From DQ towards DQG, one inequality at a time: the singlet N⁻ ion, (4e, 8o)

H is the Coulomb Hamiltonian of 4 electrons in the 8 natural orbitals of a ¹Ag CASSCF/def2-SVP solution, with 2 inner orbitals (2 ag) kept full. This finite model is defined by its integrals in double precision, and its lower bounds say nothing about the continuum.

Orbitals (D2h labels; outer means beyond the valence shells):
1 (b₂u), 2 (b₃u), 3 (b₁u): 2p
4 (ag), 5 (b₁g), 6 (b₂g), 7 (b₃g), 8 (ag): outer d

The determinant Φ with occupations |22000000⟩ lies at −54.1198 hartree. E is H's lowest singlet eigenvalue, in millihartree (mEh) from there, and −E will be called the correlation energy. Starting from the DQ lower bound, how much does each short violated inequality of type G buy?

Energy bounds are rounded outwards (lower ones down, upper ones up). The gaps and percentages that follow come from the printed numbers.

⟨H⟩ is linear in the one- and two-electron density matrices (the moments), so its minimum under conditions that every state obeys is a lower bound, here certified in interval arithmetic. The minimizing moments are called the optimum. With annihilators a, occupations n = a†a and their total N, ⟨B†B⟩ ≥ 0 for any linear combination B of monomials aa (D), a†a† (Q) or a†a (G). The moments are spin-invariant, and obey the sum rules ⟨X(N − 4)⟩ = ⟨XS_z⟩ = 0 for X = 1 or a†a.

Full CI (56 ¹Ag functions) gives a state Ψ with the leading weights |22000000⟩ 0.678, |20200000⟩ 0.159, |02200000⟩ 0.159, |11011000⟩ 0.00088, |11000110⟩ 0.00043, |11001001⟩ 0.00033 and occupations 1.677, 1.677, 0.637, 0.003, 0.003, 0.001, 0.001, 0.001. Another singlet lies only about 0.42 mEh higher, so an optimum may resemble a mixture of states more than Ψ. Ψ proves E ≤ −54.43 and is numerically exact, so a lower bound's gap to that is its own slack. DQ gives E ≥ −100.8, a gap of 85% of the correlation energy, and DQG gives E ≥ −61.62 (13%, in 0.2 s). Each step below finds a few monomials that expose a violation in the last optimum, imposes the condition on all their combinations (a small block of its matrix), and minimizes again. Progress is given as a share of the way from DQ to DQG. Moments are uncertified, and those of the DQ optimum include the occupations 1.675, 1.675, 0.623, 0.008, 0.008, 0.004, 0.004, 0.003.

Step 1. The optimum violates G on orbitals 4, 5 [outer d]. Take B₁ = a†₄↑a₅↑ and B₂ = a†₅↓a₄↓.
rounded mean of | Ψ | DQ
B₁†B₁ = (1−n₄↑)n₅↑ = n₅↑ − n₄↑n₅↑ | 0.001 | 0.000
B₂†B₂ = n₄↓(1−n₅↓) = n₄↓ − n₄↓n₅↓ | 0.001 | 0.000
B₁†B₂ = a†₅↑a₄↑a†₅↓a₄↓ = a†₅↑a†₅↓a₄↓a₄↑ | 0.001 | 0.005
In the last column B₁ has a mean square of about zero, which by Cauchy–Schwarz leaves no room for such a cross term. For B = B₁ − B₂, ⟨B†B⟩ = 0.000 + 0.000 − 2×0.005 = −0.010, against 0.000 in Ψ. Then E ≥ −98.6, up by 2.2, and 5.6% of the way.

Step 2. The optimum violates G on orbitals 5, 6, 7, 8 [outer d]. Take B₁ = a†₆↑a₅↑, B₂ = a†₈↓a₇↓ and B₃ = a†₇↑a₈↑.
rounded mean of | Ψ | after step 1
B₁†B₁ = n₅↑(1−n₆↑) = n₅↑ − n₅↑n₆↑ | 0.00137 | 0.00205
B₂†B₂ = n₇↓(1−n₈↓) = n₇↓ − n₇↓n₈↓ | 0.00052 | 0.00159
B₃†B₃ = (1−n₇↑)n₈↑ = n₈↑ − n₇↑n₈↑ | 0.00050 | 0.00132
B₁†B₂ = a†₅↑a₆↑a†₈↓a₇↓ = a†₅↑a†₈↓a₇↓a₆↑ | −0.00013 | −0.00077
B₁†B₃ = a†₅↑a₆↑a†₇↑a₈↑ = a†₅↑a†₇↑a₈↑a₆↑ | 0.00003 | 0.00086
B₂†B₃ = a†₇↓a₈↓a†₇↑a₈↑ = a†₇↑a†₇↓a₈↓a₈↑ | 0.00007 | 0.00148
For B = B₁ + B₂ − B₃, the last column gives ⟨B†B⟩ = 0.00205 + 0.00159 + 0.00132 − 2×0.00077 − 2×0.00086 − 2×0.00148 = −0.00126, against 0.00193 in Ψ. Then E ≥ −98.6, with no visible gain.

Step 3. The optimum violates G on orbitals 6, 8 [outer d]. Take B₁ = a†₈↓a₆↓ and B₂ = a†₆↑a₈↑.
rounded mean of | Ψ | after step 2
B₁†B₁ = n₆↓(1−n₈↓) = n₆↓ − n₆↓n₈↓ | 0.0005 | 0.0016
B₂†B₂ = (1−n₆↑)n₈↑ = n₈↑ − n₆↑n₈↑ | 0.0005 | 0.0008
B₁†B₂ = a†₆↓a₈↓a†₆↑a₈↑ = a†₆↑a†₆↓a₈↓a₈↑ | 0.0001 | 0.0017
In the last column the cross term's size exceeds the Cauchy–Schwarz limit √(0.0016×0.0008) = 0.0011. For B = B₁ − B₂, ⟨B†B⟩ = 0.0016 + 0.0008 − 2×0.0017 = −0.0010, against 0.0008 in Ψ. Then E ≥ −98.5, up by 0.1, and 5.9% of the way.

Step 4. The optimum violates G on orbitals 4, 6, 8 [outer d]. Take B₁ = a†₄↑a₆↑, B₂ = a†₈↑a₆↑ and B₃ = a†₆↓a₈↓.
rounded mean of | Ψ | after step 3
B₁†B₁ = (1−n₄↑)n₆↑ = n₆↑ − n₄↑n₆↑ | 0.00055 | 0.00241
B₂†B₂ = n₆↑(1−n₈↑) = n₆↑ − n₆↑n₈↑ | 0.00052 | 0.00167
B₃†B₃ = (1−n₆↓)n₈↓ = n₈↓ − n₆↓n₈↓ | 0.00050 | 0.00103
B₁†B₂ = −n₆↑a†₈↑a₄↑ | 0.00003 | 0.00096
B₁†B₃ = a†₆↑a₄↑a†₆↓a₈↓ = a†₆↑a†₆↓a₈↓a₄↑ | −0.00013 | −0.00116
B₂†B₃ = a†₆↑a₈↑a†₆↓a₈↓ = a†₆↑a†₆↓a₈↓a₈↑ | 0.00007 | 0.00131
For B = B₁ − B₂ + B₃, the last column gives ⟨B†B⟩ = 0.00241 + 0.00167 + 0.00103 − 2×0.00096 − 2×0.00116 − 2×0.00131 = −0.00175, against 0.00111 in Ψ. Then E ≥ −98.4, up by 0.1, and 6.1% of the way.

Step 5. The optimum violates G on orbitals 4, 5, 6, 7 [outer d]. Take B₁ = a†₇↓a₆↓, B₂ = a†₅↓a₄↓ and B₃ = a†₄↑a₅↑.
rounded mean of | Ψ | after step 4
B₁†B₁ = n₆↓(1−n₇↓) = n₆↓ − n₆↓n₇↓ | 0.00049 | 0.00214
B₂†B₂ = n₄↓(1−n₅↓) = n₄↓ − n₄↓n₅↓ | 0.00110 | 0.00113
B₃†B₃ = (1−n₄↑)n₅↑ = n₅↑ − n₄↑n₅↑ | 0.00110 | 0.00108
B₁†B₂ = a†₆↓a₇↓a†₅↓a₄↓ = a†₅↓a†₆↓a₇↓a₄↓ | −0.00002 | −0.00064
B₁†B₃ = a†₆↓a₇↓a†₄↑a₅↑ = a†₄↑a†₆↓a₇↓a₅↑ | 0.00003 | 0.00128
B₂†B₃ = a†₄↓a₅↓a†₄↑a₅↑ = a†₄↑a†₄↓a₅↓a₅↑ | 0.00068 | 0.00111
For B = B₁ + B₂ − B₃, the last column gives ⟨B†B⟩ = 0.00214 + 0.00113 + 0.00108 − 2×0.00064 − 2×0.00128 − 2×0.00111 = −0.00171, against 0.00123 in Ψ. Then E ≥ −97.0, up by 1.4, and 9.7% of the way.

Step 6. The optimum violates G on orbitals 4, 7, 8 [outer d]. Take B₁ = a†₈↑a₄↓, B₂ = a†₇↑a₇↓ and B₃ = a†₄↑a₈↓.
rounded mean of | Ψ | after step 5
B₁†B₁ = n₄↓(1−n₈↑) = n₄↓ − n₄↓n₈↑ | 0.00123 | 0.00091
B₂†B₂ = (1−n₇↑)n₇↓ = n₇↓ − n₇↑n₇↓ | 0.00039 | 0.00082
B₃†B₃ = (1−n₄↑)n₈↓ = n₈↓ − n₄↑n₈↓ | 0.00039 | 0.00075
B₁†B₂ = a†₄↓a₈↑a†₇↑a₇↓ = −a†₄↓a†₇↑a₈↑a₇↓ | 0.00002 | 0.00088
B₁†B₃ = a†₄↓a₈↑a†₄↑a₈↓ = −a†₄↑a†₄↓a₈↓a₈↑ | −0.00014 | −0.00029
B₂†B₃ = a†₇↓a₇↑a†₄↑a₈↓ = −a†₄↑a†₇↓a₈↓a₇↑ | 0.00002 | 0.00088
For B = B₁ − B₂ + B₃, the last column gives ⟨B†B⟩ = 0.00091 + 0.00082 + 0.00075 − 2×0.00088 − 2×0.00029 − 2×0.00088 = −0.00162, against 0.00165 in Ψ. Then E ≥ −96.9, up by 0.1, and 10% of the way.

Step 7. The optimum violates G on orbitals 4, 5, 6, 7 [outer d]. Take B₁ = a†₆↓a₇↓, B₂ = a†₄↑a₅↑ and B₃ = a†₅↓a₄↓.
rounded mean of | Ψ | after step 6
B₁†B₁ = (1−n₆↓)n₇↓ = n₇↓ − n₆↓n₇↓ | 0.00049 | 0.00208
B₂†B₂ = (1−n₄↑)n₅↑ = n₅↑ − n₄↑n₅↑ | 0.00110 | 0.00120
B₃†B₃ = n₄↓(1−n₅↓) = n₄↓ − n₄↓n₅↓ | 0.00110 | 0.00101
B₁†B₂ = a†₇↓a₆↓a†₄↑a₅↑ = a†₄↑a†₇↓a₆↓a₅↑ | −0.00003 | −0.00152
B₁†B₃ = a†₇↓a₆↓a†₅↓a₄↓ = a†₅↓a†₇↓a₆↓a₄↓ | 0.00002 | 0.00061
B₂†B₃ = a†₅↑a₄↑a†₅↓a₄↓ = a†₅↑a†₅↓a₄↓a₄↑ | 0.00068 | 0.00072
For B = B₁ + B₂ − B₃, the last column gives ⟨B†B⟩ = 0.00208 + 0.00120 + 0.00101 − 2×0.00152 − 2×0.00061 − 2×0.00072 = −0.00141, against 0.00123 in Ψ. Then E ≥ −96.6, up by 0.3, and 11% of the way.

Step 8. The optimum violates G on orbitals 4, 5, 6, 7 [outer d]. Take B₁ = a†₇↑a₆↑, B₂ = a†₅↑a₄↑ and B₃ = a†₅↓a₄↓.
rounded mean of | Ψ | after step 7
B₁†B₁ = n₆↑(1−n₇↑) = n₆↑ − n₆↑n₇↑ | 0.00049 | 0.00230
B₂†B₂ = n₄↑(1−n₅↑) = n₄↑ − n₄↑n₅↑ | 0.00110 | 0.00097
B₃†B₃ = n₄↓(1−n₅↓) = n₄↓ − n₄↓n₅↓ | 0.00110 | 0.00097
B₁†B₂ = a†₆↑a₇↑a†₅↑a₄↑ = a†₅↑a†₆↑a₇↑a₄↑ | −0.00002 | −0.00061
B₁†B₃ = a†₆↑a₇↑a†₅↓a₄↓ = a†₅↓a†₆↑a₇↑a₄↓ | −0.00003 | −0.00117
B₂†B₃ = a†₄↑a₅↑a†₅↓a₄↓ = −a†₄↑a†₅↓a₅↑a₄↓ | −0.00015 | −0.00075
For B = B₁ + B₂ + B₃, the last column gives ⟨B†B⟩ = 0.00230 + 0.00097 + 0.00097 − 2×0.00061 − 2×0.00117 − 2×0.00075 = −0.00082, against 0.00229 in Ψ. Then E ≥ −96.4, up by 0.2, and 11% of the way.

Step 9. The optimum violates G on orbitals 5, 6, 7, 8 [outer d]. Take B₁ = a†₇↑a₅↑, B₂ = a†₈↓a₆↓ and B₃ = a†₆↑a₈↑.
rounded mean of | Ψ | after step 8
B₁†B₁ = n₅↑(1−n₇↑) = n₅↑ − n₅↑n₇↑ | 0.00137 | 0.00196
B₂†B₂ = n₆↓(1−n₈↓) = n₆↓ − n₆↓n₈↓ | 0.00052 | 0.00185
B₃†B₃ = (1−n₆↑)n₈↑ = n₈↑ − n₆↑n₈↑ | 0.00050 | 0.00128
B₁†B₂ = a†₅↑a₇↑a†₈↓a₆↓ = −a†₅↑a†₈↓a₇↑a₆↓ | −0.00013 | −0.00089
B₁†B₃ = a†₅↑a₇↑a†₆↑a₈↑ = a†₅↑a†₆↑a₈↑a₇↑ | 0.00003 | 0.00094
B₂†B₃ = a†₆↓a₈↓a†₆↑a₈↑ = a†₆↑a†₆↓a₈↓a₈↑ | 0.00007 | 0.00112
For B = B₁ + B₂ − B₃, the last column gives ⟨B†B⟩ = 0.00196 + 0.00185 + 0.00128 − 2×0.00089 − 2×0.00094 − 2×0.00112 = −0.00081, against 0.00193 in Ψ. Then E ≥ −96.3, up by 0.1, and 11% of the way.

Step 10. The optimum violates G on orbitals 4, 5, 6, 7 [outer d]. Take B₁ = a†₅↑a₇↓, B₂ = a†₆↑a₄↓ and B₃ = a†₇↑a₅↓.
rounded mean of | Ψ | after step 9
B₁†B₁ = (1−n₅↑)n₇↓ = n₇↓ − n₅↑n₇↓ | 0.00054 | 0.00162
B₂†B₂ = n₄↓(1−n₆↑) = n₄↓ − n₄↓n₆↑ | 0.00136 | 0.00144
B₃†B₃ = n₅↓(1−n₇↑) = n₅↓ − n₅↓n₇↑ | 0.00136 | 0.00138
B₁†B₂ = a†₇↓a₅↑a†₆↑a₄↓ = a†₆↑a†₇↓a₅↑a₄↓ | 0.00008 | 0.00039
B₁†B₃ = a†₇↓a₅↑a†₇↑a₅↓ = −a†₇↑a†₇↓a₅↓a₅↑ | −0.00018 | −0.00121
B₂†B₃ = a†₄↓a₆↑a†₇↑a₅↓ = −a†₄↓a†₇↑a₆↑a₅↓ | 0.00003 | 0.00106
For B = B₁ − B₂ + B₃, the last column gives ⟨B†B⟩ = 0.00162 + 0.00144 + 0.00138 − 2×0.00039 − 2×0.00121 − 2×0.00106 = −0.00088, against 0.00268 in Ψ. Then E ≥ −96.2, up by 0.1, and 12% of the way.

Some later steps, taken in the same way:
step | type | the block's lowest eigenvalue | E ≥ | of the way | gap over −E
15 | G | −0.000092 | −96.0 | 12% | 76%
20 | G | −0.000016 | −96.0 | 12% | 76%
23 | G | −0.000004 | −96.0 | 12% | 76%

At step 10, withdrawing the block of step 1, 2, 3, 4, 5, 6, 7, 8, 9 or 10 would cost under 0.1, 0.6, under 0.1, 0.3, 0.7, 0.4, 0.4, 0.3, 0.2 or 0.1 mEh. After step 23 the search finds nothing more to add. After step 23, the whole matrix still has an eigenvalue of −0.011 in G.